A conformal image of the disc, of degree 9

The region is the image of |z| < 1 under f = z + z³/15 + z⁴/20 − z⁵/50 + z⁷/70 + z⁸/80 − z⁹/30. Bound the lowest eigenvalue λ of the continuum −∇² with a hard wall.

Bounds are rounded outwards (lower ones down, upper ones up). Gaps and percentages come from the printed bounds.

Here f′ = 1 + z²/5 + z³/5 − z⁴/10 + z⁶/10 + z⁷/10 − 3z⁸/10, and 1/5 + 1/5 + 1/10 + 1/10 + 1/10 + 3/10 ≤ 1, so Re f′ > 0 and f is one-to-one. Pulled back to the disc, with z = r exp(iθ), the problem is −∇²ψ = λ|f′|²ψ. The area is π(1 + 1/75 + 1/100 + 1/500 + 1/700 + 1/800 + 1/100) ≤ 1.03802π, so with j = 2.4048255…, Faber–Krahn gives λ ≥ j²/1.03802 ≥ 5.571. The trial state 1 − r² gives λ ≤ 1/(1/6 + 1/1500 + 1/3000 + 1/21000 + 1/50400 + 1/72000 + 1/11000) ≤ 5.959. The torsion function solves −∇²w₁ = |f′|² term by term:

source | term of w₁ | ∫source×w₁/π
1 | (1 − r²)/4 | 0.126746
r⁴/25 | (1 − r⁶)/900 | 0.000850
r⁶/25 | (1 − r⁸)/1600 | 0.000511
r⁸/100 | (1 − r¹⁰)/10000 | 0.000085
r¹²/100 | (1 − r¹⁴)/19600 | 0.000046
r¹⁴/100 | (1 − r¹⁶)/25600 | 0.000036
9r¹⁶/100 | (1 − r¹⁸)/3600 | 0.000257
2r⁵/25 × cos θ | (r − r⁷)/600 × cos θ | 0.000004
−r⁷/25 × cos θ | −(r − r⁹)/2000 × cos θ | −0.000001
r¹³/50 × cos θ | (r − r¹⁵)/11200 × cos θ | 3×10⁻⁷
−3r¹⁵/50 × cos θ | −(r − r¹⁷)/4800 × cos θ | −0.000001
2r²/5 × cos 2θ | (r² − r⁴)/30 × cos 2θ | 0.000516
−r⁶/25 × cos 2θ | −(r² − r⁸)/1500 × cos 2θ | −0.000020
−r¹⁰/50 × cos 2θ | −(r² − r¹²)/7000 × cos 2θ | −0.000005
−3r¹⁴/50 × cos 2θ | −(r² − r¹⁶)/4200 × cos 2θ | −0.000010
2r³/5 × cos 3θ | (r³ − r⁵)/40 × cos 3θ | 0.000255
r⁹/25 × cos 3θ | (r³ − r¹¹)/2800 × cos 3θ | 0.000009
−r¹¹/50 × cos 3θ | −(r³ − r¹³)/8000 × cos 3θ | −0.000004
−r⁴/5 × cos 4θ | −(r⁴ − r⁶)/100 × cos 4θ | 0.000024
r⁸/25 × cos 4θ | (r⁴ − r¹⁰)/2100 × cos 4θ | −0.000002
r¹⁰/25 × cos 4θ | (r⁴ − r¹²)/3200 × cos 4θ | −0.000002
3r¹²/50 × cos 4θ | (r⁴ − r¹⁴)/3000 × cos 4θ | −0.000002
r⁹/25 × cos 5θ | (r⁵ − r¹¹)/2400 × cos 5θ | −4×10⁻⁷
−3r¹¹/25 × cos 5θ | −(r⁵ − r¹³)/1200 × cos 5θ | 0.000001
r⁶/5 × cos 6θ | (r⁶ − r⁸)/140 × cos 6θ | 0.000008
−3r¹⁰/25 × cos 6θ | −(r⁶ − r¹²)/900 × cos 6θ | −0.000003
r⁷/5 × cos 7θ | (r⁷ − r⁹)/160 × cos 7θ | 0.000009
−3r⁸/5 × cos 8θ | −(r⁸ − r¹⁰)/60 × cos 8θ | 0.000056

The last column adds up to m₁ ≤ 0.12937. The disc with the same torsional rigidity πm₁ has a lower level (Kohler-Jobin), so λ ≥ j²/√(8m₁) ≥ 5.6846. Iterate −∇²wₙ₊₁ = |f′|²wₙ exactly, with mₙ = ∫|f′|²wₙ/π and m₀ = area/π. Then wₙ has the energy m₂ₙ₋₁/m₂ₙ, an upper bound, and the variance m₂ₙ₋₂/m₂ₙ − (m₂ₙ₋₁/m₂ₙ)². From below, Payne–Rayner's (∫ψ)² ≥ (4π/λ)∫ψ² gives λ²ⁿ⁺¹ ≥ 4/m₂ₙ, and Temple can use λ₂ ≥ 11.1, twice Faber–Krahn's bound (Krahn–Szegő).

n | m₂ₙ₋₁ | m₂ₙ | variance | Payne–Rayner | Temple | upper | Temple's gap/upper | time so far
1 | 0.1293612 | 0.02167643 | 12.272 | 5.6932 | 3.576 | 5.968 | 40% | 10 ms
2 | 0.003751640 | 0.0006527940 | 0.18 | 5.7208 | 5.713 | 5.7471 | 0.59% | 70 ms
3 | 0.0001137005 | 1.980765×10⁻⁵ | 0.0064 | 5.7265 | 5.7390 | 5.74024 | 0.022% | 0.2 s

The best mixtures of the first two, three and four iterates put λ in [5.725, 5.742], [5.739904, 5.739959] and [5.739954, 5.739955]. Against the last upper bound, Faber–Krahn is 2.9% too low, and Kohler-Jobin 0.96%.